Barta bounds for the 2sσ level of an electron and the charges 3 and −2 at R = 2

An electron in ℝ³ has H = −½Δ − 3/r_A + 2/r_B in atomic units, with A and B fixed 2 apart. With ξ = (r_A+r_B)/2 and η = (r_B−r_A)/2, 2sσ is f(ξ)g(η), where f has one node and g has no node. We enclose its energy E without any integral.

Bounds are rounded outwards (lower ones down, upper ones up). Gaps come from the printed bounds.

For E = −(1/2)p², 2r_Ar_B(H−E) acts on fg as the sum of
X = −(ξ²−1)∂² − 2ξ∂ + p²(ξ²−1) − 2ξ and Y = −(1−η²)∂² + 2η∂ + p²(1−η²) − 10η.
X's second eigenvalue α and Y's lowest β grow with p and cancel at 2sσ, so α + β ≥ 0 at some p proves E ≥ −(1/2)p². Barta's inequality, applied between the nodes, keeps them within the ranges of Xf/f and Yg/g for trial functions with the right numbers of nodes. These ratios have poles unless Xf and Yg vanish at the nodes.

From below, take p = 1.019, t = (ξ−1)/(ξ+1) in [0,1), and f = (ξ+1)^(−0.018) e^(−1.019ξ)h(t). Then Xf/f has the term (2.038×0.982 − 2)ξ ≥ 0.001316, and the rest is 0.0547 − 0.0003t − [t(1−t)²h″ + (1 − 6.112t + 1.036t²)h′]/h. Put h = (t−0.1736)exp(∫v dt) with v = ℓ + (t−0.1736)(0.033 + 0.026t), where ℓ ≈ 0.1258 has the least degree that makes Xf vanish at 0.1736. That makes the rest
5.6950 + 0.0194t − 0.1208t² + 0.2351t³ − 0.1251t⁴ − 0.0048t⁵ − 0.0001t⁶ − 0.0007t⁷,
whose turning and end values are 5.6950 at t = 0, 5.6960 at 0.12, 5.6952 at 0.36, 5.7009 at 0.86 and 5.6980 at 1. Adding the ξ term's 0.001316, α ≥ 5.696.
Put g = exp(∫v dη) with v = 2.763 − 0.925η + 0.416η² − 0.099η³. Then Yg/g = 1.0384 − 10η − 1.0384η² − (1−η²)(6.7092 − 4.2796η + 2.8574η² − 1.3167η³ + 0.3562η⁴ − 0.0824η⁵ + 0.0098η⁶) + 2η(2.763 − 0.925η + 0.416η² − 0.099η³)
= −5.6708 − 0.1945η + 0.9634η² − 2.1309η³ + 2.3032η⁴ − 1.2343η⁵ + 0.3464η⁶ − 0.0824η⁷ + 0.0098η⁸,
whose turning and end values are 1.5940 at η = −1, −5.6849 at 0.20, −5.6831 at 0.44 and −5.6900 at 1. So β ≥ −5.690, α + β ≥ 0.006, and E ≥ −(1/2)(1.019)² ≥ −0.5192. Here and below, coefficients are shown rounded, but each step and value uses the exact ones.

From above, take p = 1.01, and f = (ξ+1)^(−0.01) e^(−1.01ξ)h(t). Then Xf/f has the term (2.02×0.99 − 2)ξ ≤ −0.0002, and the rest is 0.0302 − 0.0001t − [t(1−t)²h″ + (1 − 6.06t + 1.02t²)h′]/h. Put h = (t−0.175)exp(∫v dt) with v = ℓ + (t−0.175)(0.04 + 0.02t), where ℓ ≈ 0.1228 has the least degree that makes Xf vanish at 0.175. That makes the rest
5.6286 − 0.0362t + 0.0087t² + 0.1250t³ − 0.0984t⁴ − 0.0034t⁵ − 0.0007t⁶ − 0.0004t⁷,
whose turning and end values are 5.6286 at t = 0, 5.6209 at 0.36, 5.6277 at 0.83 and 5.6233 at 1. Adding the ξ term's −0.0002, α ≤ 5.629.
Put g = exp(∫v dη) with v = 3.12 − 2.12η + 1.87η² − 0.71η³. Then Yg/g = 1.0201 − 10η − 1.0201η² − (1−η²)(7.6144 − 9.4888η + 14.0332η² − 12.3592η³ + 6.5073η⁴ − 2.6554η⁵ + 0.5041η⁶) + 2η(3.12 − 2.12η + 1.87η² − 0.71η³)
= −6.5943 + 5.7288η − 11.6789η² + 6.6104η³ + 6.1059η⁴ − 9.7038η⁵ + 6.0032η⁶ − 2.6554η⁷ + 0.5041η⁸,
whose turning and end values are −5.6400 at η = −1, −14.5850 at −0.73, −5.6668 at 0.45, −5.6878 at 0.69, −5.6653 at 0.92 and −5.6800 at 1. So β ≤ −5.640, α + β ≤ −0.011, and E ≤ −(1/2)(1.01)² ≤ −0.5100.

At p = 1.019, α's floor 5.696 becomes 4.63 with the node 0.1736 at 0.1636, 5.15 with the node 0.1736 at 0.1836, 5.58 without the coefficient 0.033 and 5.61 without the coefficient 0.026. At p = 1.019, β's floor −5.690 becomes −11.22 without the coefficient 2.763, −7.81 without the coefficient −0.925, −6.53 without the coefficient 0.416 and −5.80 without the coefficient −0.099.

Tuning p, the nodes and the polynomials in the two exponents, of the listed degrees in t and η, gives these bounds on E. It starts from a fit to the finite-difference results below. The slack is how far the floors lie under α and β at the true p.
degrees | lower | upper | gap/(−E) | slack under α, β | time
1, 0 | −1.29 | none | – | 0.07, 4 | 70 ms
1, 1 | −0.546 | −0.109 | 84% | 0.07, 0.2 | 0.1 s
2, 2 | −0.522 | −0.436 | 17% | 0.007, 0.03 | 80 ms
2, 3 | −0.520 | −0.502 | 3.5% | 0.007, 0.005 | 90 ms
3, 4 | −0.5180 | −0.5148 | 0.62% | 0.0004, 0.001 | 0.2 s
4, 6 | −0.51781 | −0.51753 | 0.054% | 4×10⁻⁵, 0.0003 | 0.1 s
5, 8 | −0.517816 | −0.517744 | 0.014% | 6×10⁻⁶, 0.0004 | 0.1 s

Finite differences, uncertified, give E ≈ −0.517775 and α = −β ≈ 5.687, with f vanishing at t ≈ 0.174. At degree 4, the best Yg/g touches its floor at 0.20 (weight 0.08), 0.77 (weight 0.64) and 1.00 (weight 0.28), the weights being the Lagrange multipliers of the search for the highest floor. As a distribution these have ⟨η⟩ = 0.79 and ⟨η²⟩ = 0.66, against the true 0.79 and 0.66.